Weighted cluster bounds for the spinless model with two repulsions on the biphenylene network at n = 1/2

Spinless fermions move on an infinite two-dimensional lattice with sites A, B, C, D, E and F in each cell. Each cell's bonds, with the far end's cell offset in brackets, are of five types:
  α (in hexagons): A–B, A–F, C–D, D–E, with t = 1, V = 6
  β (in hexagons): B–C, E–F, with t = 1, V = 6
  γ (between hexagons): D–A(1,0), with t = 1.5, V = 6
  δ (between hexagons): B–F(0,1), C–E(0,1), with t = 1.5, V = 6
  ζ (farther pairs): B–E(0,1), C–F(0,1), with t = 0, V = 3
Coordination numbers are 3 for A and D, and 4 for B, C, E and F.

  H = Σ_bonds [−t T_ij + V q_i q_j],

with T_ij = c†_i c_j + h.c. and q_i = n_i − ½. There are n = 1/2 fermions per site, or 3 per cell, and e is the ground-state energy per site. How well do clusters of 2 to 14 sites bound e from below?

Bounds are rounded outwards (lower ones down, upper ones up). Unless stated otherwise, gaps and percentages come from the printed numbers.

Single bonds. First write H as a sum of two-site operators h.
  α, 4 per cell (1 = A, 2 = B): h = −T_12 + 6 q_1 q_2. With N = 0 to 2 fermions the lowest levels are 1.5, −2.5 and 1.5.
  β, 2 per cell (1 = B, 2 = C): the same h as α.
  γ, 1 per cell (1 = D, 2 = A): h = −1.5 T_12 + 6 q_1 q_2. The levels are 1.5, −3 and 1.5.
  δ, 2 per cell (1 = B, 2 = F): the same h as γ.
  ζ, 2 per cell (1 = B, 2 = E): h = 3 q_1 q_2. The levels are 0.75, −0.75 and 0.75.
The minima add, so e ≥ [4 × (−2.5) + 2 × (−2.5) − 3 + 2 × (−3) + 2 × (−0.75)]/6 = −4.2500.

Upper bounds come from trial states. Uncorrelated sites, filled at random, have energy 0. A Hartree–Fock state in a doubled cell (densities that differ by up to 0.94 on equivalent sites) gives e ≤ −2.2044. Separate strips holding 31/33 of the bonds, in matrix-product states of bond dimension 50, give e ≤ −1.7960. A gap is the distance from a lower bound to −2.2044, relative to the energy 2.2044 gained over the uncorrelated sites.

Anderson's clusters. Averaging a ground state over the lattice's symmetries keeps its energy and gives equivalent terms equal means. The equivalent sites are A ~ D and B ~ C ~ E ~ F. So if a cluster operator h has the same total coefficient, for each type of term, as one cell of H, then 6e = ⟨h⟩, which is at least the lowest level λ of h over all sectors of particle number. Particle–hole symmetry makes a chemical potential unnecessary. A cluster's means refer to the lowest state of h, or to a mixture if there are several. Several clusters (I, II, …) may share h, and then their λ add. In equal sharing, each of them counts once for every symmetric copy that it has per cell. The table gives the lower bound on e when each total is shared equally, and when the shares are optimized. Sites are named by position, so B10 is site B of cell (1,0).
row | sites | shape | bonds | largest sector | equal weights | optimized | gap | seconds
(a) | B00 C00 E01; C00 D00 A10 | triangle; path | 1β 1δ 1ζ; 1α 1γ | 3 | −2.8800 | −2.8800 | 31% | <0.1
(b) | A00 B00 C00 F01; C00 D00 E01 A10 | triangle, one dangling site; path | 1α 1β 1δ 1ζ; 1α 1γ 1δ | 6 | −2.5348 | −2.4026 | 9.0% | <0.1
(c) | A00 B00 C00 F01; C00 D00 E00 A10 | triangle, one dangling site; star | 1α 1β 1δ 1ζ; 2α 1γ | 6 | −2.3618 | −2.3582 | 7.0% | <0.1
(d) | B00 C00 D00 E01 A10 | triangle, two dangling sites | 1α 1β 1γ 1δ 1ζ | 10 | −2.3490 | −2.3490 | 6.6% | <0.1
(e) | B00 C00 D00 E01 F01 A10 | four triangles, two dangling sites | 1α 2β 1γ 2δ 2ζ | 20 | −2.5121 | −2.3262 | 5.5% | <0.1
(f) | A00 B00 C00 D00 E01 F01 A10 | four triangles, three dangling sites | 2α 2β 1γ 2δ 2ζ | 35 | −2.4213 | −2.3189 | 5.2% | <0.1
(g) | B00 C00 D00 D01 E01 F01 A10 A11 | four triangles, four dangling sites | 2α 2β 2γ 2δ 2ζ | 70 | −2.4223 | −2.2914 | 3.9% | <0.1
(h) | A00 B00 C00 D00 D01 E01 F01 A10 | four triangles, four dangling sites | 3α 2β 1γ 2δ 2ζ | 70 | −2.3558 | −2.2893 | 3.9% | 0.1
(i) | A00 B00 C00 D00 E00 F00 E01 F01 A10 | four triangles, 6-ring, one dangling site | 4α 3β 1γ 2δ 2ζ | 126 | −2.3692 | −2.2440 | 1.8% | 0.4
(j) | A00 B00 C00 D00 A01 D01 E01 F01 A10 | four triangles, five dangling sites | 4α 2β 1γ 2δ 2ζ | 126 | −2.3542 | −2.2846 | 3.6% | 0.3
(k) | B00 C00 B01 C01 D01 E01 F01 E02 F02 A11 | eight triangles, one dangling site | 2α 4β 1γ 4δ 4ζ | 252 | −2.3182 | −2.2295 | 1.1% | 0.4
(l) | A00 B00 C00 D00 E00 A01 D01 E01 F01 A10 | four triangles, six dangling sites | 5α 2β 1γ 2δ 2ζ | 252 | −2.2989 | −2.2369 | 1.5% | 0.7
(m) | D01 B10 C10 A11 B11 C11 D11 E11 F11 E12 F12 A21 | eight triangles, 6-ring, two dangling sites | 4α 4β 2γ 4δ 4ζ | 924 | −2.2611 | −2.2235 | 0.87% | 0.8
(n) | B00 C00 D00 A01 B01 C01 D01 E01 F01 E02 F02 A11 | eight triangles, 6-ring, two dangling sites | 5α 4β 1γ 4δ 4ζ | 924 | −2.3119 | −2.2244 | 0.91% | 3
(o) | B01 C01 D01 E02 F02 B10 C10 A11 B11 C11 E11 F11 E12 F12 | twelve triangles | 3α 6β 1γ 6δ 6ζ | 3432 | −2.3348 | −2.2212 | 0.76% | 10
(p) | A00 B00 C00 D00 A01 B01 C01 D01 E01 F01 D02 E02 F02 A11 | eight triangles, 6-ring, four dangling sites | 7α 4β 1γ 4δ 4ζ | 3432 | −2.3242 | −2.2229 | 0.84% | 16
With equal weights (e), (f), (g), (h), (i), (j), (n), (o) and (p) each lose to some smaller cluster. Optimized, (i) with 9 sites beats every equal-weight row.

Number the sites as listed, from 1. Row (b) has bonds α 12, β 23, δ 24, ζ 34 in I and α 12, γ 24, δ 13 in II. Its optimized weights round to
  h on I = −3.17 T_12 − 2 T_23 − 3 T_24 + 15.03 q_1 q_2 + 12 q_2 q_3 + 12 q_2 q_4 + 6 q_3 q_4.
  h on II = −0.83 T_12 − 1.5 T_24 + 8.97 q_1 q_2 + 6 q_2 q_4.
With 0, 1, 2, … fermions the lowest levels are about 11.26, −10.043, −9.28, −10.043, 11.26 on I; 3.74, −4.372, −4.372, −4.372, 3.74 on II. The proved minima give e ≥ [−10.0433 − 4.3723]/6 = −2.4026.

Row (c) has bonds α 12, β 23, δ 24, ζ 34 in I and α 12 23, γ 24 in II. Its optimized weights round to
  h on I = −2.09 T_12 − 2 T_23 − 3 T_24 + 14.27 q_1 q_2 + 12 q_2 q_3 + 12 q_2 q_4 + 6 q_3 q_4.
  h on II = −1.91(T_12 + T_23)/2 − 1.5 T_24 + 9.73(q_1 q_2 + q_2 q_3)/2 + 6 q_2 q_4.
The levels are about 11.07, −9.515, −8.23, −9.515, 11.07 on I; 3.93, −4.634, −3.41, −4.634, 3.93 on II. The proved minima give e ≥ [−9.5148 − 4.6341]/6 ≥ −2.3582.

Row (e) has bonds α 23, β 12 45, γ 36, δ 15 24, ζ 14 25. Its optimized weights round to
  h = −4 T_23 − 1.63 T_12 − 0.37 T_45 − 1.5 T_36 − 0.24 T_15 − 2.76 T_24 + 24 q_2 q_3 + 12.45 q_1 q_2 − 0.45 q_4 q_5 + 6 q_3 q_6 − 1.03 q_1 q_5 + 13.03 q_2 q_4 + 8.1 q_1 q_4 − 2.1 q_2 q_5.
The levels are about 15.00, −10.84, −13.955, −13.957, −13.955, −10.84, 15.00. The proved minimum gives e ≥ −13.9572/6 = −2.3262.

Row (i) has bonds α 12 16 34 45, β 23 56 78, γ 49, δ 28 37, ζ 27 38. In its certificate, h is the sum over rows of the coefficient times the average of the operators.
operators | equal share | mean at equal shares (uncertified) | optimized coefficient, rounded
T_ij on α bonds, total −4:
  T_12 | 1/4 | 0.24 | −0.97
  T_16 | 1/4 | 0.46 | 0
  T_34 | 1/4 | 0.16 | −1.72
  T_45 | 1/4 | 0.25 | −1.31
T_ij on β bonds, total −2:
  T_23 | 1/3 | 0.05 | −1.33
  T_56 | 1/3 | 0.23 | −0.18
  T_78 | 1/3 | 0.18 | −0.49
T_ij on δ bonds, total −3:
  T_28 | 1/2 | 0.63 | −0.82
  T_37 | 1/2 | 0.67 | −2.18
q_i q_j on α bonds, total 24:
  q_1 q_2 | 1/4 | −0.18 | 1.46
  q_1 q_6 | 1/4 | −0.23 | 1.29
  q_3 q_4 | 1/4 | −0.16 | 18.44
  q_4 q_5 | 1/4 | −0.20 | 2.81
q_i q_j on β bonds, total 12:
  q_2 q_3 | 1/3 | −0.13 | 15.02
  q_5 q_6 | 1/3 | −0.21 | −1.3
  q_7 q_8 | 1/3 | −0.14 | −1.72
q_i q_j on δ bonds, total 12:
  q_2 q_8 | 1/2 | −0.23 | 5.7
  q_3 q_7 | 1/2 | −0.24 | 6.3
q_i q_j on ζ bonds, total 6:
  q_2 q_7 | 1/2 | 0.12 | 3.75
  q_3 q_8 | 1/2 | 0.13 | 2.25
The terms that leave no choice add −1.5 T_49 + 6 q_4 q_9.
The levels are about 15.00, −6.84, −12.67, −13.464, −13.464, −13.464, −13.464, −12.67, −6.84, 15.00. The proved minimum gives e ≥ −13.4644/6 ≥ −2.2441. A separate certificate, not shown, has less rounded coefficients, and its own minimum over all particle numbers gives −2.2440. Equal weights let ⟨T_16⟩ exceed ⟨T_34⟩ by 0.30, and the optimum brings both to about 0.25.

Reweighting (i) gains 0.1252, or 76% of its gap at equal weights. By the unrounded bounds of separate runs, reweighting only q_i q_j gives 60% of that gain and only T_ij gives 16%.

The gap 0.0396 of (i) splits among the terms of H by the difference of their uncertified means:
term | coefficient per site | mean in the bound | in the best trial state | part of the gap
T_ij on α bonds | −2/3 | 0.2497 | 0.1751 | 0.050
T_ij on β bonds | −1/3 | 0.1807 | 0.1856 | −0.002
T_ij on γ bonds | −0.25 | 0.3356 | 0.2436 | 0.023
T_ij on δ bonds | −0.5 | 0.3806 | 0.3004 | 0.040
q_i q_j on α bonds | 4 | −0.2130 | −0.2221 | −0.036
q_i q_j on β bonds | 2 | −0.1977 | −0.2184 | −0.041
q_i q_j on γ bonds | 1 | −0.2289 | −0.2339 | −0.005
q_i q_j on δ bonds | 2 | −0.2266 | −0.2324 | −0.012
q_i q_j on ζ bonds | 1 | 0.1863 | 0.2090 | 0.023

Result: −2.2212 ≤ e ≤ −2.2044, a gap of 0.76%. The lower bound comes from row (o), by a separate certificate that is not shown.